Choosing operators to bound an observable: one Si=C bond of the molecule NCC(N)=[SiH2]

The molecule C₂H₈N₂Si (SMILES NCC(N)=[SiH2], with its heavy atoms numbered from the left). Bond lengths in Å: C3–Si 1.76. We keep 4 electrons in 4 atom-centred combinations of RHF/6-31G orbitals, and freeze the other 44. They are 1 = sp(C3→Si), 2 = sp(Si→C3), 3 = p(C3), 4 = p(Si).

Let a_p and b_p remove an up and a down electron from orbital p, and E_pq = a_p†a_q + b_p†b_q. Then H = Σ h_pq E_pq + ½ Σ (pq|rs) (E_pq E_rs − δ_qr E_ps) is defined by these rounded integrals, with h_pq = h_qp and (pq|rs) = (qp|rs) = (rs|pq). Any others are set to zero. That can drop small repulsion integrals, apart from their mean field, which we add to h. With that and the rounding, this H is only a model of the active space. Energies are in millihartree.
h11 = −1869, h22 = −1331, h33 = −1488, h44 = −1138, h12 = −415, h13 = −13, h23 = 2, h24 = 12, h34 = −109
(11|11) = 798, (11|22) = 403, (11|33) = 594, (11|44) = 289, (22|22) = 453, (22|33) = 319, (22|44) = 354, (33|33) = 600, (33|44) = 252, (44|44) = 353
(12|12) = 16, (13|13) = 70, (14|14) = 2, (23|23) = 6, (24|24) = 42, (34|34) = 5
(11|12) = 18, (11|13) = 2, (11|14) = 2, (11|34) = −6, (22|12) = 30, (22|34) = 6, (33|12) = 7, (33|13) = 4, (33|14) = 2, (33|34) = −11, (44|12) = 9, (44|24) = −4
(12|34) = 5, (13|14) = 2, (13|23) = 8, (13|24) = 17, (14|23) = 2, (14|24) = 3, (23|24) = 10

E₀ is the lowest energy of this finite-basis H for 4 electrons with total spin 0. ⟨H⟩ is linear in the moments γ_pq = ⟨E_pq⟩ and Γ(pq|rs) = ⟨E_pq E_rs⟩ − δ_qr γ_ps, the spin-free one- and two-electron reduced density matrices (RDMs). As H is real, we can take the state to be real, with γ_pq = γ_qp and Γ(pq|rs) = Γ(rs|pq) = Γ(qp|sr). Minimizing ⟨H⟩ over all values of the moments that meet a chosen set of necessary conditions is a semidefinite program, and gives a lower bound (the variational 2-RDM method, or bootstrap).

Our operators are the excitations E_pq, the triplet excitations M_pq = √6 b_p†a_q, the singlet pairs S_pq = b_q a_p + b_p a_q, the triplet pairs T_pq = √6 a_q a_p, the hole pairs S† and T†, and c_p = √2 a_p and c†. The square roots only clear fractions. Averaging a state over all directions of its spin leaves γ and Γ unchanged, so we always do so, for trial states too. Then γ and Γ determine the averages of our operators' products. Normal ordering gives
⟨E_pq†E_rs⟩ = δ_pr γ_qs + Γ(qp|rs)
⟨M_pq†M_rs⟩ = 3δ_pr γ_qs − Γ(qp|rs) − 2Γ(qs|rp)
⟨S_pq†S_rs⟩ = Γ(pr|qs) + Γ(ps|qr)
For holes, add 2δ_pq w_rs + 2δ_rs w_pq − δ_ps w_rq − δ_rq w_ps to each Γ(pq|rs), where w = δ − γ.

The N-representability conditions that we impose are:
- Sum rules, two for the number of electrons and one for the total spin: Σ γ_pp = 4, Σ_r Γ(pq|rr) = 3γ_pq and Σ_r Γ(pr|rq) = 0.
- Box bounds: 0 ≤ γ_pp ≤ 2, 0 ≤ Γ(pp|qq) ≤ 4, and any other γ is within ±1 and Γ within ±2.
- ⟨A†A⟩ ≥ 0 for each single operator A above.
- The square O†O has ⟨O†O⟩ ≥ 0 for every real combination O of the operators in a chosen basis, so that their moment matrix ⟨A†B⟩ is positive semidefinite. It has a block for each type of operator, and the constant 1 counts as type E. Complete blocks give the P (S, T), Q (S†, T†) and G (E, M) conditions.

This H is small enough to diagonalize, so we do that first. To make a trial state, we take the main kets of the exact lowest state, and optimize and round their amplitudes. This trial state, which we don't normalize, gives an upper bound. In its kets, pq creates the singlet pair a_p†b_q† + a_q†b_p†, and pp creates a_p†b_p†.
ψ = 50|11 34⟩ + 50|11 44⟩ + 48|12 34⟩ + 35|12 44⟩ + 32|22 34⟩ + 27|12 33⟩ + 24|11 33⟩ + 24|22 33⟩ + 18|22 44⟩ + 4|13 24⟩ − 3|11 22⟩ − 2|33 44⟩ + |13 44⟩
Its energy is U ≈ −4499.529, and its correlation energy, counted from the determinant of its most occupied natural orbitals, is 43. The orbitals hold 1.22, 0.78, 0.89 and 1.11 electrons. By the gap we mean U minus the lower bound, and by a gain or loss a rise or fall of the lower bound. We also solve with complete blocks beforehand, and use that bound and E₀ to judge our progress and decide when to stop.

We want to bound X = γ12 in the lowest state with this number and spin. It is the bond order between orbitals 1 and 2, and is 0.957 in ψ. That lowest state has ⟨H⟩ ≤ U, so we add that to the conditions, and find the least and the greatest X that they allow. We start from 21 operators, add 11 by a greedy search for the energy's bound, and drop 5 that add little to it. That gives this basis:
Block E: 1, E11, E12, E13, E21, E22, E24, E33, E43
Block M: M11, M12, M21, M22, M33, M34
Block S: S11, S12, S22, S33
Block S†: all but S13†, S14†, S23† and S24†
Block T: T12, T34

We first find the interval that complete blocks allow, so that we can stop if ours gets nearly as narrow. At each step we look for single operators or groups of up to three that would rule out the solution at either end, and shortlist them by cheap estimates that use ψ. We try each candidate by solving for both ends again, and keep the one that narrows the interval most per operator. Those that we show or work through are picked afterwards: the winner, the best for each end and for the energy, and a sample that favours the better ones. We give each with the lowest eigenvalue that its block would have at each end's solution, and with what it would gain for the energy's own lower bound. The ends are rounded outwards, and their rises and falls follow from the rounded ends. Choices are made before rounding, and ties or very near ties are broken arbitrarily. Gains, losses and computed bounds follow from the rounded gaps, so a very small gain or loss shows as zero. Moments, matrix entries, weights and other diagnostics are each rounded from unrounded values, so they can disagree in the last digits, or show as zero when small. Numbers are computed in floating point unless they are called proved. Proved bounds are also rounded outwards, and the proof rounds U up. By the minimizer we mean the optimal moments, taken near their analytic centre if they aren't unique.

Step 1. Now 0.711 ≤ X ≤ 1.000, and the gap is 69.6. We try 22 candidates, and show 7.
The solution with the least X has Γ(14|32) = −0.85 (−0.41 in ψ; coefficient 4 in ⟨H⟩, counting every term with this moment) and Γ(13|32) = −0.66 (−0.42 in ψ; coefficient 16 in ⟨H⟩). For A = M43, B = M12 and C = M33,
⟨A†A⟩ = 3γ33 − 2Γ(33|44) − Γ(34|43) = 0.63
⟨A†B⟩ = −Γ(12|34) − 2Γ(14|32) = 0.94, ⟨B†B⟩ = 3γ22 − 2Γ(11|22) − Γ(12|21) = 0.43
⟨A†C⟩ = −3Γ(33|34) = −1.42, ⟨B†C⟩ = −Γ(12|33) − 2Γ(13|32) = 0.74, ⟨C†C⟩ = 3γ33 − 3Γ(33|33) = 1.98
So O = A − 0.9B + 0.7C has ⟨O†O⟩ = −2.7, against 0.61 in ψ.
add | eigenvalue at the least X | at the greatest | rise of the least X | fall of the greatest | gain for the energy
E14 | −2.6 | −2.4 | 0.033 | 0.000 | 16.4
E14, E32, E41 | −4.2 | −3.6 | 0.080 | 0.005 | 32.2
M14, M41, M44 | −9.5 | −7.8 | 0.045 | 0.001 | 20.3
M43 | −1.3 | −0.36 | 0.044 | 0.000 | 9.9
S14 | −2.7 | −2.9 | 0.016 | 0.000 | 7.9
S34 | −0.86 | −0.39 | 0.031 | 0.000 | 8.1
S44 | −0.58 | −0.44 | 0.021 | 0.000 | 5.6
We keep M43, which moves an electron from p(C3) to p(Si) and flips its spin.

Step 2. Now 0.755 ≤ X ≤ 1.000, and the gap is 59.7. We try 22 candidates, and show 7.
The solution with the least X has Γ(11|14) = −2 (0.00 in ψ; coefficient 4 in ⟨H⟩), γ14 = −0.65 (0.00 in ψ; coefficient 0 in ⟨H⟩), γ11 = 1.41, γ44 = 1.17, Γ(11|11) = 0.95 and Γ(14|41) = −0.83. For O = E14 + 0.7 E11,
⟨O†O⟩ = [γ44 + Γ(14|41)] + 0.49[γ11 + Γ(11|11)] + 1.4[γ14 + Γ(11|14)] = 0.34 + 1.16 − 3.71 = −2.21, against 1.4 in ψ.
add | at the least | at the greatest | rise | fall | energy
E14 | −2.7 | −2.5 | 0.042 | 0.001 | 19.6
E14, E41, E44 | −4.4 | −3.8 | 0.055 | 0.004 | 26.5
E41 | −2.2 | −2.1 | 0.034 | 0.000 | 13.8
E42 | −1.2 | −0.81 | 0.023 | 0.000 | 12.4
M13 | −4.0 | −4.3 | 0.013 | 0.000 | 7.0
M41 | −5.6 | −4.7 | 0.016 | 0.000 | 7.2
S44 | −0.27 | −0.40 | 0.010 | 0.000 | 3.8
We keep E14, which moves an electron from p(Si) to sp(C3→Si).

Step 3. Now 0.797 ≤ X ≤ 0.999, and the gap is 40.1. We try 25 candidates, and show 10.
The solution with the greatest X has Γ(12|31) = 1.59 (0.00 in ψ; coefficient 0 in ⟨H⟩), Γ(12|41) = 1.36 (0.00 in ψ; coefficient 0 in ⟨H⟩), γ11 = 1.03, Γ(12|21) = 0.51, Γ(13|31) = −0.53, Γ(13|41) = −0.47 and Γ(14|41) = −0.50. For O = E31 − 0.9 E21 + 0.9 E41,
⟨O†O⟩ = [γ11 + Γ(13|31)] + 0.81[γ11 + Γ(12|21)] + 0.81[γ11 + Γ(14|41)] − 1.8Γ(12|31) + 1.8Γ(13|41) − 1.62Γ(12|41) = 0.50 + 1.25 + 0.43 − 2.86 − 0.85 − 2.20 = −3.73, against 1.5 in ψ.
add | at the least | at the greatest | rise | fall | energy
E31 | −0.76 | −1.2 | 0.020 | 0.005 | 12.1
E31, E41 | −1.5 | −2.0 | 0.052 | 0.010 | 21.2
E42 | −1.2 | −1.2 | 0.019 | 0.003 | 9.3
M14 | −2.9 | −4.4 | 0.022 | 0.003 | 9.7
M24 | −3.8 | −4.3 | 0.014 | 0.001 | 6.2
S24 | −0.85 | −1.3 | 0.006 | 0.002 | 4.3
S34 | −0.42 | −0.28 | 0.017 | 0.000 | 5.2
S24† | −1.3 | −1.1 | 0.012 | 0.001 | 3.9
T13†, T34† | −1.1 | −1.5 | 0.012 | 0.002 | 6.6
T24†, T34† | −1.5 | −1.7 | 0.000 | 0.000 | 0.0
We keep E31 and E41.

Step 4. Now 0.8490 ≤ X ≤ 0.9890, and the gap is 18.94. We try 24 candidates, and show 7.
The solution with the least X has γ23 = −0.37 (0.00 in ψ; coefficient 4 in ⟨H⟩) and Γ(22|23) = −0.20 (0.00 in ψ; coefficient 0 in ⟨H⟩). For A = E22, B = E23 and C = E21,
⟨A†A⟩ = γ22 + Γ(22|22) = 0.84
⟨A†B⟩ = γ23 + Γ(22|23) = −0.57, ⟨B†B⟩ = γ33 + Γ(23|32) = 0.68
⟨A†C⟩ = γ12 + Γ(12|22) = 1.11, ⟨B†C⟩ = γ13 + Γ(12|23) = 0.18, ⟨C†C⟩ = γ11 + Γ(12|21) = 1.84
So O = A + 0.7B − 0.6C has ⟨O†O⟩ = −0.45, against 0.35 in ψ.
add | at the least | at the greatest | rise | fall | energy
E23 | −0.54 | −0.17 | 0.0195 | 0.0037 | 5.03
E34 | −0.30 | −0.22 | 0.0257 | 0.0017 | 3.87
E42 | −0.37 | −0.23 | 0.0246 | 0.0047 | 5.77
M24 | −0.80 | −0.14 | 0.0040 | 0.0008 | 1.13
S14 | −0.063 | −0.015 | 0.0015 | 0.0001 | 0.10
S13† | −0.48 | −0.10 | 0.0016 | 0.0003 | 0.29
S24† | −0.37 | −0.084 | 0.0030 | 0.0008 | 0.98
We keep E42, which moves an electron from sp(Si→C3) to p(Si).

Step 5. Now 0.8736 ≤ X ≤ 0.9843, and the gap is 13.17. We try 23 candidates, and show 8.
The solution with the least X has Γ(13|43) = 0.14 (0.00 in ψ; coefficient 0 in ⟨H⟩) and γ44 = 1.140 (1.113 in ψ). For A = S44†, B = S33† and C = S14†,
⟨A†A⟩ = 4 − 4γ44 + 2Γ(44|44) = 0.40
⟨A†B⟩ = 2Γ(34|34) = 0.608, ⟨B†B⟩ = 4 − 4γ33 + 2Γ(33|33) = 0.97
⟨A†C⟩ = −2γ14 + 2Γ(14|44) = −0.06, ⟨B†C⟩ = 2Γ(13|43) = 0.27, ⟨C†C⟩ = 2 − γ11 − γ44 + Γ(11|44) + Γ(14|41) = 0.50
So O = A − 0.7B + 0.5C has ⟨O†O⟩ = −0.10, against 0.15 in ψ.
add | at the least | at the greatest | rise | fall | energy
E32 | −0.13 | −0.10 | 0.0125 | 0.0025 | 4.09
E34 | −0.088 | −0.17 | 0.0259 | 0.0024 | 4.47
M24 | −0.034 | −0.066 | 0.0002 | 0.0004 | 0.21
M42 | −0.033 | −0.10 | 0.0006 | 0.0004 | 0.18
S34 | −0.087 | −0.031 | 0.0034 | 0.0006 | 1.39
S44 | −0.039 | −0.010 | 0.0021 | 0.0002 | 0.78
S14† | −0.085 | −0.057 | 0.0011 | 0.0001 | 0.22
S23† | −0.034 | −0.10 | 0.0010 | 0.0004 | 0.46
We keep E34, which moves an electron from p(Si) to p(C3).

Step 6. Now 0.8995 ≤ X ≤ 0.9819, and the gap is 8.70. We try 18 candidates, and show 8.
The solution with the least X has Γ(14|32) = −0.334 (−0.41 in ψ; coefficient 4 in ⟨H⟩), Γ(23|42) = −0.304 (−0.35 in ψ; coefficient 20 in ⟨H⟩), Γ(24|42) = −0.469 (−0.446 in ψ; coefficient 42 in ⟨H⟩), γ33 = 0.85, γ34 = 0.891, γ44 = 1.143, Γ(14|41) = −0.674, Γ(14|42) = −0.532 and Γ(23|32) = −0.22. For O = E24 + 0.7 E14 − 0.5 E23,
⟨O†O⟩ = [γ44 + Γ(24|42)] + 0.49[γ44 + Γ(14|41)] + 0.25[γ33 + Γ(23|32)] + 1.4Γ(14|42) − [γ34 + Γ(23|42)] − 0.7Γ(14|32) = 0.674 + 0.230 + 0.158 − 0.745 − 0.587 + 0.234 = −0.036, against 0.0036 in ψ.
add | at the least | at the greatest | rise | fall | energy
E23 | −0.089 | −0.062 | 0.0193 | 0.0056 | 4.49
M13, M23 | −0.18 | −0.13 | 0.0001 | 0.0001 | 0.13
M23 | −0.033 | −0.014 | 0.0000 | 0.0000 | 0.00
M24 | −0.011 | −0.0017 | 0.0001 | 0.0001 | 0.07
S34 | −0.11 | −0.029 | 0.0034 | 0.0008 | 0.91
S44 | −0.044 | −0.0071 | 0.0012 | 0.0001 | 0.21
T14 | −0.022 | −0.0057 | 0.0008 | 0.0004 | 0.35
T12†, T23† | −0.020 | −0.0048 | 0.0007 | 0.0003 | 0.33
We keep E23, which moves an electron from p(C3) to sp(Si→C3).

Step 7. Now 0.9188 ≤ X ≤ 0.9763, and the gap is 4.21. We try 21 candidates, and show 5.
The solution with the least X has Γ(13|32) = −0.394 (−0.423 in ψ; coefficient 16 in ⟨H⟩) and γ22 = 0.72 (0.78 in ψ). For A = E31, B = E32, C = E41 and D = E33,
⟨A†A⟩ = γ11 + Γ(13|31) = 0.707
⟨A†B⟩ = γ12 + Γ(13|32) = 0.525, ⟨B†B⟩ = γ22 + Γ(23|32) = 0.434
⟨A†C⟩ = Γ(13|41) = −0.592, ⟨B†C⟩ = Γ(14|32) = −0.376, ⟨C†C⟩ = γ11 + Γ(14|41) = 0.581
⟨A†D⟩ = γ13 + Γ(13|33) = 0.114, ⟨B†D⟩ = γ23 + Γ(23|33) = −0.087, ⟨C†D⟩ = Γ(14|33) = −0.02, ⟨D†D⟩ = γ33 + Γ(33|33) = 1.09
So O = A − 0.8B + 0.5C − 0.2D has ⟨O†O⟩ = −0.027, against 0.051 in ψ.
add | at the least | at the greatest | rise | fall | energy
E32 | −0.070 | −0.086 | 0.0081 | 0.0026 | 1.35
M13 | −0.0069 | −0.0063 | 0.0001 | 0.0003 | 0.09
M13, M23 | −0.12 | −0.13 | 0.0012 | 0.0009 | 0.32
S13, S23, S34 | −0.10 | −0.11 | 0.0032 | 0.0010 | 0.54
T13, T14, T24 | −0.058 | −0.049 | 0.0012 | 0.0007 | 0.32
We keep E32, which moves an electron from sp(Si→C3) to p(C3).

Step 8. Now 0.9269 ≤ X ≤ 0.9737, and the gap is 2.857. We try 25 candidates, and show 10.
The solution with the least X has Γ(12|33) = 0.82 (0.86 in ψ; coefficient 14 in ⟨H⟩) and γ22 = 0.73 (0.78 in ψ). For A = M31, B = M32 and C = M41,
⟨A†A⟩ = 3γ11 − 2Γ(11|33) − Γ(13|31) = 2.350
⟨A†B⟩ = 3γ12 − 2Γ(12|33) − Γ(13|32) = 1.548, ⟨B†B⟩ = 3γ22 − 2Γ(22|33) − Γ(23|32) = 1.055
⟨A†C⟩ = −2Γ(11|34) − Γ(13|41) = −1.722, ⟨B†C⟩ = −2Γ(12|34) − Γ(14|32) = −1.006, ⟨C†C⟩ = 3γ11 − 2Γ(11|44) − Γ(14|41) = 1.47
So O = A − B + 0.5C has ⟨O†O⟩ = −0.040, against 0.048 in ψ.
add | at the least | at the greatest | rise | fall | energy
M13 | −0.00018 | −0.00029 | 0.0000 | 0.0001 | 0.008
M24 | −0.000071 | −0.00031 | 0.0000 | 0.0001 | 0.007
M31, M32, M41 | −0.038 | −0.0078 | 0.0009 | 0.0002 | 0.124
M32 | −0.00025 | −0.00039 | 0.0000 | 0.0001 | 0.003
S34 | −0.026 | −0.013 | 0.0016 | 0.0007 | 0.276
S13†, S23† | −0.013 | −0.0019 | 0.0001 | 0.0001 | 0.018
S24† | −0.00073 | −0.000047 | 0.0001 | 0.0001 | 0.009
T13 | −0.000068 | −0.00058 | 0.0000 | 0.0001 | 0.004
T14, T24 | −0.0025 | −0.0011 | 0.0000 | 0.0001 | 0.015
T24 | −0.000001 | −0.00036 | 0.0000 | 0.0001 | 0.004
We keep S34, which takes a singlet pair from p(C3) and p(Si).

Step 9. Now 0.9285 ≤ X ≤ 0.9730, and the gap is 2.581. We try 22 candidates, and show 9.
The solution with the least X has Γ(12|34) = 0.68 (0.78 in ψ; coefficient 10 in ⟨H⟩) and Γ(12|33) = 0.82 (0.86 in ψ; coefficient 14 in ⟨H⟩). For A = M31, B = M32 and C = M41,
⟨A†A⟩ = 3γ11 − 2Γ(11|33) − Γ(13|31) = 2.341
⟨A†B⟩ = 3γ12 − 2Γ(12|33) − Γ(13|32) = 1.542, ⟨B†B⟩ = 3γ22 − 2Γ(22|33) − Γ(23|32) = 1.050
⟨A†C⟩ = −2Γ(11|34) − Γ(13|41) = −1.712, ⟨B†C⟩ = −2Γ(12|34) − Γ(14|32) = −0.987, ⟨C†C⟩ = 3γ11 − 2Γ(11|44) − Γ(14|41) = 1.46
So O = A − B + 0.5C has ⟨O†O⟩ = −0.053, against 0.048 in ψ.
add | at the least | at the greatest | rise | fall | energy
M23 | −0.00040 | −0.000038 | 0.0001 | 0.0000 | 0.005
M31, M32, M41 | −0.040 | −0.013 | 0.0016 | 0.0003 | 0.222
M32 | −0.00039 | −0.000052 | 0.0001 | 0.0000 | 0.006
S44 | −0.020 | −0.015 | 0.0017 | 0.0010 | 0.334
S13† | −0.00029 | −0.00029 | 0.0000 | 0.0000 | 0.002
S13†, S23†, S24† | −0.023 | −0.0080 | 0.0019 | 0.0006 | 0.284
S23† | −0.00057 | −0.00032 | 0.0001 | 0.0000 | 0.008
S24† | −0.00019 | −0.000030 | 0.0000 | 0.0000 | 0.002
T13, T14, T24 | −0.010 | −0.0040 | 0.0005 | 0.0001 | 0.089
We keep S44, which takes a singlet pair from p(Si).

Step 10. Now 0.9302 ≤ X ≤ 0.9720, and the gap is 2.247. We try 24 candidates, and show 10.
The solution with the least X has Γ(12|34) = 0.69 (0.78 in ψ; coefficient 10 in ⟨H⟩) and Γ(12|33) = 0.82 (0.86 in ψ; coefficient 14 in ⟨H⟩). For A = S13†, B = S23† and C = S24†,
⟨A†A⟩ = 2 − γ11 − γ33 + Γ(11|33) + Γ(13|31) = 0.319
⟨A†B⟩ = −γ12 + Γ(12|33) + Γ(13|32) = −0.509, ⟨B†B⟩ = 2 − γ22 − γ33 + Γ(22|33) + Γ(23|32) = 0.820
⟨A†C⟩ = Γ(12|34) + Γ(14|32) = 0.307, ⟨B†C⟩ = −γ34 + Γ(22|34) + Γ(23|42) = −0.565, ⟨C†C⟩ = 2 − γ22 − γ44 + Γ(22|44) + Γ(24|42) = 0.45
So O = A + 0.9B + 0.5C has ⟨O†O⟩ = −0.022, against 0.027 in ψ.
add | at the least | at the greatest | rise | fall | energy
M13 | −0.000044 | −0.000024 | 0.0000 | 0.0001 | 0.001
M24 | −0.000026 | −0.000049 | 0.0000 | 0.0001 | 0.002
S13 | −0.0010 | −0.000004 | 0.0000 | 0.0000 | 0.000
S13, S23, S24 | −0.010 | −0.0051 | 0.0002 | 0.0002 | 0.043
S14 | −0.00017 | −0.000019 | 0.0000 | 0.0001 | 0.002
S23 | −0.000075 | −0.000009 | 0.0000 | 0.0000 | 0.001
S13†, S23†, S24† | −0.019 | −0.0076 | 0.0016 | 0.0006 | 0.225
S14† | −0.00012 | −0.000003 | 0.0000 | 0.0000 | 0.000
S23† | −0.000020 | −0.000003 | 0.0000 | 0.0000 | 0.000
T23 | −0.00010 | 0 | 0.0000 | 0.0000 | 0.001
We keep S13†, S23† and S24†.

We have added 13 operators. We stop here, because little is left to gain in this way. A greedy search for the energy's bound, in which we allow larger groups, would have added the same ones.
basis | least X | greatest X | energy's gap
chosen for X | 0.931 | 0.972 | 2.022
complete | 0.932 | 0.971 | 1.921

For a proof, we bound H + fX from below with our basis, where 1/|f| is about the multiplier of the energy condition at each end. The certificates, rounded to rational numbers and verified in exact arithmetic, prove that in every state with this number and spin:
⟨H⟩ + 170X ≥ −4341.12, so ⟨H⟩ ≤ −4499.52 gives X ≥ 0.931.
⟨H⟩ − 260X ≥ −4752.09, so ⟨H⟩ ≤ −4499.52 gives X ≤ 0.972.
So we have proved 0.931 ≤ X ≤ 0.972 in the lowest state of this H with this number and spin. The exact state from our earlier diagonalization has X ≈ 0.955.